Lowest energy at 8 flux quanta per cell in a hexagonal lattice with plane group p31m

A spinless charge in the infinite plane has H = (−i∇ − A)² + V, with

V = 0.2 C₁ + 0.1 C₂ − 0.1 C₃
C₁ = cos x + cos y + cos(x − y)
C₂ = sin(2x − y) − sin(x − 2y) − sin(x + y)
C₃ = cos 3x + cos 3y + cos(3x − 3y)

The coordinates are the phases bᵢ·r of the cell's reciprocal basis, so ∇² = ∂x² + ∂x∂y + ∂y², with energies in units of ħ²b₁²/2m. Reciprocal vectors G = (h, j) have integer entries, and |G|² = h² + hj + j². Lengths are in units of 1/b₁. The field B = curl A is uniform, and B times the cell's area is 2π × 8. Bound the bottom E₀ of the spectrum.

Bounds are rounded outwards (lower ones down, upper ones up) unless marked ≈, and the factors exp(−X/2) and √(1 − exp(−X)) below are rounded up. Percentages come from the printed numbers.

The cell's area is 4π²/√0.75, so B ≈ 1.1026578, and without V the Landau levels are (2n + 1)B. Term by term V ≥ −(0.2×3 + 0.1×3 + 0.1×3) = −1.2, and subdividing the cell proves V ≥ v = −0.601. Hence E₀ ≥ B + v ≥ 0.501. By the diamagnetic inequality, E₀ is also at least its value with no field, which plane waves put above −0.056. To mix the two, let K = (−i∇ − A)² ≥ B and write H = 0.9K + (0.1K + V). The bracket is at least the bottom of −0.1∇² + V, which plane waves put above −0.213. So E₀ ≥ 0.9B − 0.213 ≥ 0.779, better than either.

Let P project on the lowest Landau level. It turns a wave exp(iG·r) into exp(−X/2) times a unitary, with X = |G|²/2B. These are the waves of V and V²:

wave | G² | sum of coefficients' sizes ≤ | X | exp(−X/2) ≤
C₁ | 1 | 3 | 0.453 | 0.798
C₂ | 3 | 3 | 1.36 | 0.507
C₃ | 9 | 3 | 4.081 | 0.130
C₄ = cos(2x − y) + cos(x − 2y) + cos(x + y) | 3 | 3 | 1.36 | 0.507
C₆ = cos(3x − 2y) + cos(3x − y) + cos(2x − 3y) + cos(2x + y) + cos(x − 3y) + cos(x + 2y) | 7 | 6 | 3.17 | 0.205
C₇ = sin(3x − 2y) + sin(3x − y) − sin(2x − 3y) − sin(2x + y) − sin(x − 3y) − sin(x + 2y) | 7 | 6 | 3.17 | 0.205
C₈ = cos(4x − 2y) + cos(2x − 4y) + cos(2x + 2y) | 12 | 3 | 5.44 | 0.066
C₉ = sin(4x − 2y) − sin(2x − 4y) − sin(2x + 2y) | 12 | 3 | 5.44 | 0.066
C₁₀ = cos(4x − 3y) + cos(4x − y) + cos(3x − 4y) + cos(3x + y) + cos(x − 4y) + cos(x + 3y) | 13 | 6 | 5.89 | 0.053
C₁₁ = cos 4x + cos 4y + cos(4x − 4y) | 16 | 3 | 7.26 | 0.027
C₁₂ = sin(5x − 4y) + sin(5x − y) − sin(4x − 5y) − sin(4x + y) − sin(x − 5y) − sin(x + 4y) | 21 | 6 | 9.52 | 0.009
C₁₃ = cos(6x − 3y) + cos(3x − 6y) + cos(3x + 3y) | 27 | 3 | 12.2 | 0.003
C₁₄ = cos 6x + cos 6y + cos(6x − 6y) | 36 | 3 | 16.3 | 0.001

So ‖PVP‖ ≤ 0.6×0.798 + 0.3×0.507 + 0.3×0.13 = 0.6699. Each wave leaks out of the level with amplitude √(1 − exp(−X)), so the squared coupling to higher levels is at most (0.6×0.604 + 0.3×0.863 + 0.3×0.992)² ≤ 0.845. It's also at most ‖PV²P‖, and
V² = 0.09 + 0.04 C₁ − 0.02 C₂ + 0.02 C₃ + 0.03 C₄ − 0.02 C₆ + 0.02 C₇ − 0.005 C₈ + 0.02 C₉ − 0.02 C₁₀ − 0.02 C₁₁ − 0.01 C₁₂ + 0.01 C₁₃ + 0.005 C₁₄
makes that at most 0.09 + 0.12×0.798 + 0.06×0.507 + 0.06×0.13 + 0.09×0.507 + 0.12×0.205 + 0.12×0.205 + 0.015×0.066 + 0.06×0.066 + 0.12×0.053 + 0.06×0.027 + 0.06×0.009 + 0.03×0.003 + 0.015×0.001 ≤ 0.333. The two blocks of H are at least B − 0.6699 ≥ 0.4327 and 3B + v ≥ 2.7069. The 2×2 matrix with that diagonal and squared coupling 0.333 gives E₀ ≥ 0.294, which is no improvement. From above, the level's Gaussian state damps each wave by exp(−X). Centred at (2/3, 4/3)π, where C₁ ≈ −1.50, C₂ ≈ 0 and C₃ ≈ 3.00, it gives E₀ ≤ 0.907.

The unitaries for (1, 0) and (0, 1) commute up to exp(±2πi × 1/8), so they reduce to 8×8 clock and shift matrices, times phases exp(iθ₁) and exp(iθ₂). Now let P keep N levels. At each θ, Ritz's method gives an upper bound. Any E < (2N + 1)B + v is a lower one if no eigenvalue falls below it on subtracting [PV²P − (PVP)²]/[(2N + 1)B + v − E] (Schur). The best state's energy is stationary in θ, so a grid of half-spacing δ misses it by at most ½Σ|V(G)|(|h| + |j|)²δ² ≈ 4.40δ², an allowance that the lower bounds include.

N | (2N + 1)B + v | E₀ ≥ | E₀ ≤ | width/(B − E₀) | allowance for θ | time
1 | 2.71 | 0.844 | 0.863 | 7.7% | 0.00023 | 0.3 s
2 | 4.91 | 0.8540 | 0.8621 | 3.3% | 0.00023 | 0.3 s
4 | 9.32 | 0.8570 | 0.8586 | 0.65% | 2.6×10⁻⁵ | 0.9 s
8 | 18.14 | 0.857303 | 0.857390 | 0.035% | 2.6×10⁻⁵ | 3.0 s
14 | 31.38 | 0.857309 | 0.857336 | 0.011% | 2.6×10⁻⁵ | 6.8 s

So 0.857309 ≤ E₀ ≤ 0.857336, and the lattice lowers the energy by between 0.245321 and 0.245349. The lowest level's upper bound alone finds 98% of the proved 0.245321. At other fields:

flux quanta | B | E₀ | B − E₀
0 | 0 | [−0.056, −0.055] | [0.055, 0.056]
4 | 0.5513 | [0.354, 0.355] | [0.196, 0.198]
8 | 1.1026578 | [0.857309, 0.857336] | [0.245321, 0.245349]
16 | 2.2053 | [1.901, 1.903] | [0.302, 0.305]